Two qubits, and one mode with anisotropic coupling

With Pauli matrices X, Y, Z and an untruncated oscillator a, in units of a's quantum,
H = 0.5(Z₁ + Z₂) + a†a + [(X₁ + X₂ + 0.5i(Y₁ + Y₂))a† + h.c.].
Bound the ground energy E from below, by sums of squares and by constraints on the ground state's moments.

Bounds are rounded outwards (lower ones down, upper ones up). Gaps and percentages come from the printed numbers, unless stated otherwise.

H is real and commutes with Z₁Z₂(−1)^(a†a) and the relabelling (2 → 1, 1 → 2). A Ritz state with up to 20 quanta gives E ≤ −4.17073, which is S ≈ 3.17 below the uncoupled level at −1.000. Dropping the square A†A with A = X₁ + X₂ + 0.5i(Y₁ + Y₂) + a leaves −2.5 + 1.5(Z₁ + Z₂) − 2X₁X₂ − 0.5Y₁Y₂, so E ≥ −5.8542, a gap of 0.53 S.

Any other squares A†A may be dropped too, if what remains acts on the qubits alone. Letting A combine a, a† and qubit operators of the same symmetry gives −4.4553, closing 83% of that gap. Further terms in A, the best pair first, with the runners-up in brackets:
X₁X₂a and X₁X₂a†: −4.4161, 85% closed (in their place, the pair with Z₁Z₂a would reach about −4.4335 and that with Y₁Y₂a −4.4393).

Pruned and rounded, such a certificate is H = R + Σ Qᵢⱼvᵢ†vⱼ, with Q positive semidefinite and given by its lower triangle:
v = (X₁ + X₂, i(Y₁ + Y₂), X₁Z₂ + Z₁X₂, i(Y₁Z₂ + Z₁Y₂), a, X₁X₂a†),
Q = [1.022; −0.05, 0.18; 0.194, −0.25, 0.365; −0.011, 0.002, −0.004, 0.001; 0.646, 0.198, −0.19, −0.005, 0.708; 0.354, −0.19, 0.302, −0.005, 0, 0.292].
Expanding reproduces H's terms with oscillators, here up to adjoints and relabelling:
X₁a: 0.646 + 0.354 = 1
iY₁a: −0.198 − 0.302 = −0.5
a†a: 0.708 + 0.292 = 1
X₁Z₂a: 0.19 − 0.19 = 0
iY₁Z₂a: 0.005 − 0.005 = 0
What remains is R = −3.428 − 1.046(X₁X₂ + Y₁Y₂) − 1.044Z₁Z₂, whose lowest eigenvalue gives E ≥ −4.476. This short version closes 82% of the first gap.

Allowing every A that is linear in the oscillator is the same as minimizing ⟨H⟩ over moments of degree 2 with all ⟨A†A⟩ ≥ 0, and gives −4.1872. An eigenstate also has ⟨[H, O]⟩ = 0, which that optimum violates. Of the most violated cases, these four gain most, with shares from unrounded bounds:
[H, X₁Z₂a] = −Z₂ − 0.5(X₁X₂ − Z₁Z₂) − iX₁Y₂ − X₁Z₂a + iY₁Z₂a + X₁X₂a² − X₁X₂a†a − Z₁Z₂a² + Z₁Z₂a†a − 2i(X₁Y₂a² + X₁Y₂a†a) has the mean −0.24. Imposed alone, it closes under 1% of what is left.
[H, iY₁a] = 0.5 − Z₁ − iY₁X₂ + 0.5Y₁Y₂ + X₁a − iY₁a − 2(Z₁a² + Z₁a†a) has the mean 0.27. Imposed alone, it closes under 1% of what is left.
[H, X₁a] = −1 + 0.5Z₁ − X₁X₂ − 0.5iX₁Y₂ − X₁a + iY₁a − Z₁a² + Z₁a†a has the mean 0.13. Imposed alone, it closes under 1% of what is left.
[H, iY₁Z₂a] = 0.5Z₂ − 0.5iY₁X₂ + Y₁Y₂ − Z₁Z₂ + X₁Z₂a − iY₁Z₂a + i(Y₁X₂a² − Y₁X₂a†a) + 2(Y₁Y₂a² + Y₁Y₂a†a − Z₁Z₂a² − Z₁Z₂a†a) has the mean −0.014. Imposed alone, it closes under 1% of what is left.
A ground state has ⟨O†[H, O]⟩ ≥ 0 as well, since O cannot lower its energy. One case limits the fourth moment:
O = a²: ⟨2(X₁a†²a + X₂a†²a) + i(Y₁a†²a + Y₂a†²a) + 2a†²a²⟩ ≤ 0.

In the table O runs over the products whose commutator fits the degree, and ⟨Oᵢ†[H, Oⱼ]⟩ is a positive matrix.
constraints | moments | lower bound | gap/S | time
degree 2: squares | 19 | −4.1872 | 0.0052 | 10 ms
and [H, O] | 19 | −4.1872 | 0.0052 | 20 ms
and O†[H, O] | 19 | −4.1872 | 0.0052 | 40 ms
degree 4: squares alone | 44 | −4.1872 | 0.0052 | 40 ms
and O†[H, O] for O = a² | 44 | −4.1872 | 0.0052 | 30 ms
and [H, O] | 44 | −4.1775 | 0.0021 | 30 ms
and O†[H, O] | 44 | −4.1723* | 5.0e-4 | 90 ms
*Proved, but the solver was too inaccurate to tell whether these constraints give more.
Squares of degree 4 alone gain nothing, as their quartic terms cannot cancel. The solver's residuals are bounded with the ground state's ‖aᵏψ‖ ≤ 3ᵏ, which follows from taking those powers for O. Maximizing ⟨H⟩ under the last row's constraints gives E ≤ −4.1619 with no trial state.

With ⟨H⟩ held below the Ritz bound, the sixth row encloses these moments of the equal mixture of ground states:
moment | first row's optimum (uncertified) | proved
⟨Z₁⟩ | −0.176 | [−0.18, −0.16]
⟨X₁a⟩ | −1.881 | [−1.92, −1.84]
⟨iY₁a⟩ | 0.101 | [0.08, 0.10]
⟨a²⟩ | 3.661 | [3.59, 3.74]
⟨a†a⟩ | 3.716 | [3.58, 3.82]